Exactly solvable pieces for the SU(3) Heisenberg model on a bond-depleted square lattice, J = (1, 1, 1, 1)

SU(3) spins, each with three colours, sit on an infinite square lattice with 3/10 of its bonds removed. Its 2D cell has five sites (A1, A2, B, C1, C2), and B(−1,1) is B shifted by (−1,1) cells. Each cell's seven bonds form four symmetry classes:
class 1, J₁ = 1: A1–B, A2–B(−1,1) (making three-site paths)
class 2, J₂ = 1: A1–C1, A2–C2 (making dimers)
class 3, J₃ = 1: A1–A2(1,0) (making dimers)
class 4, J₄ = 1: A1–C2, A2–C1 (making dimers)
H = Σ J Pᵢⱼ counts each bond once, and Pᵢⱼ swaps two sites' colours. Bound the ground-state energy per site, e.

Decimal bounds are rounded outwards (lower ones down, upper ones up). Gaps and percentages come from the printed numbers.

Let pₖ be the mean of ⟨P⟩ over class k. The classes have 2/5, 2/5, 1/5 and 2/5 bonds per site, so e = (2/5)p₁ + (2/5)p₂ + (1/5)p₃ + (2/5)p₄. An operator inequality on a small piece, averaged over its symmetry copies, constrains p₁, p₂, p₃ and p₄ in any state. Minimizing e under such constraints gives a lower bound. A piece's sites are numbered as listed. The sum C of all swaps within a set equals Σ (column − row) over the boxes of its Young diagram, which has at most three rows, and subsets' diagrams combine by the Littlewood–Richardson rule. Diagrams are given by row lengths, in the order of the C terms.

Single bonds allow −1 ≤ p₁, p₂, p₃, p₄ ≤ 1, so e ≥ −7/5, with the optimum p = (−1, −1, −1, −1).

Stars.
(a) On the three-arm star {A1, B, C1, C2}, P₁₂+P₁₃+P₁₄ = C(1…4) − C(2…4) has minimum −2, at [2,1,1] [2,1] (C = −2, 0), and next −1, at [3,1] [3] (C = 2, 3). Its bonds 1–2 (class 1), 1–3 (class 2) and 1–4 (class 4) give p₁ + p₂ + p₄ ≥ −2, which the last optimum's −3 violates.
(b) On the four-arm star {A1, B, C1, C2, A2(1,0)}, P₁₂+P₁₃+P₁₄+P₁₅ = C(1…5) − C(2…5) has minimum −2, at [2,2,1] [2,2] (C = −2, 0) and [3,1,1] [3,1] (C = 0, 2), and next −1, at [4,1] [4] (C = 5, 6). Its bonds 1–2 (class 1), 1–3 (class 2), 1–5 (class 3) and 1–4 (class 4) give p₁ + p₂ + p₃ + p₄ ≥ −2, which the last optimum's −4 violates.
By (a) and (b), e = (1/5)(p₁ + p₂ + p₄) + (1/5)(p₁ + p₂ + p₃ + p₄) ≥ −2/5 − 2/5 = −4/5, now at p = (0, −1, 0, −1).

Complete multipartite pieces.
(c) On the square {A1, A2, C1, C2} (opposite corners first), P₁₃+P₁₄+P₂₃+P₂₄ = C(1…4) − C(3,4) − C(1,2) has minimum −2, at [2,1,1] [2] [1,1] (C = −2, 1, −1) and [2,2] [2] [2] (C = 0, 1, 1), up to swapping like groups of sites, and next 0, for example at [2,1,1] [1,1] [1,1] (C = −2, −1, −1). Its bonds 1–3, 2–4 (class 2) and 1–4, 2–3 (class 4) give 2p₂ + 2p₄ ≥ −2, which the last optimum's −4 violates.
They gain nothing, as p = (−1, 0, 0, −1) has the same energy and satisfies the earlier ones and the one inequality kept for these pieces.

Trial states give upper bounds.
A group of n sites, antisymmetrized in n colours, has P = −1 inside. Between groups of n and m sites with s colours in common, ⟨P⟩ = s/(nm).
Colour {A1, C1, C2} with 1,2,3, {A2, A1(−1,1), B(−1,1)} with 1,2,3, {B, A2(1,−1), C1(1,−1)} with 1,2,3, {A2(0,1), C1(0,1), C2(0,1)} with 1,2,3 and {A1(0,2), B(0,2), C2(0,2)} with 1,2,3, and repeat by (1,0) and (0,3). Then p₁ = (4 × (−1) + 2 × 1/3)/6 = −5/9, p₂ = (2 × (−1) + 4 × 1/3)/6 = −1/9, p₃ = 1/3 and p₄ = (4 × (−1) + 2 × 1/3)/6 = −5/9, so e ≤ −19/45 < −0.4222.
Random colours have e = 7/15, and the trial state gains 8/9 on that.

Each row keeps the pieces above it, except in the last column. Gaps run from the exact fractions above to the −19/45 of the trial state, relative to that gain.
pieces added | inequalities kept for these pieces (the strongest for each left side) | e ≥ | gap | e ≥ from these and single bonds
single bonds | 8 | −1.4000 | 110% | −1.4000
stars | 12 | −0.8000 | 43% | −0.8000
complete multipartite pieces | 1 | −0.8000 | 43% | −1.0000
The last column also rests on:
  for complete multipartite pieces, e = (2/5)p₁ + (1/5)p₃ + (1/5)(2p₂ + 2p₄) ≥ −2/5 − 1/5 − 2/5 = −1
Of the inequalities kept in all rows together, ten aren't printed above, as no bound in the table needs them.

So −0.8000 ≤ e ≤ −0.4222. The trial state leaves slack 7/9 in (a) and 10/9 in (b). Multiplied by 1/5 and 1/5, that is 41% and 59% of the gap of 17/45. With e ≤ −19/45, the inequalities above force p₁ ≤ 0.445.

With unweighted pieces alone, the bound depends on the number of colours as follows:
colours | inequalities that decide | e ≥
2 | p₁ + p₂ + p₄ ≥ −1 (three-arm star); p₁ + p₂ + p₃ + p₄ ≥ −1 (four-arm star) | −2/5
3 | p₁ + p₂ + p₄ ≥ −2 (three-arm star); p₁ + p₂ + p₃ + p₄ ≥ −2 (four-arm star) | −4/5
4 | p₁ ≥ −1 (bond); p₂ ≥ −1 (bond); p₄ ≥ −1 (bond); p₁ + p₂ + p₃ + p₄ ≥ −3 (four-arm star) | −6/5
5, 6 or 8 | p₁ ≥ −1 (bond); p₂ ≥ −1 (bond); p₃ ≥ −1 (bond); p₄ ≥ −1 (bond) | −7/5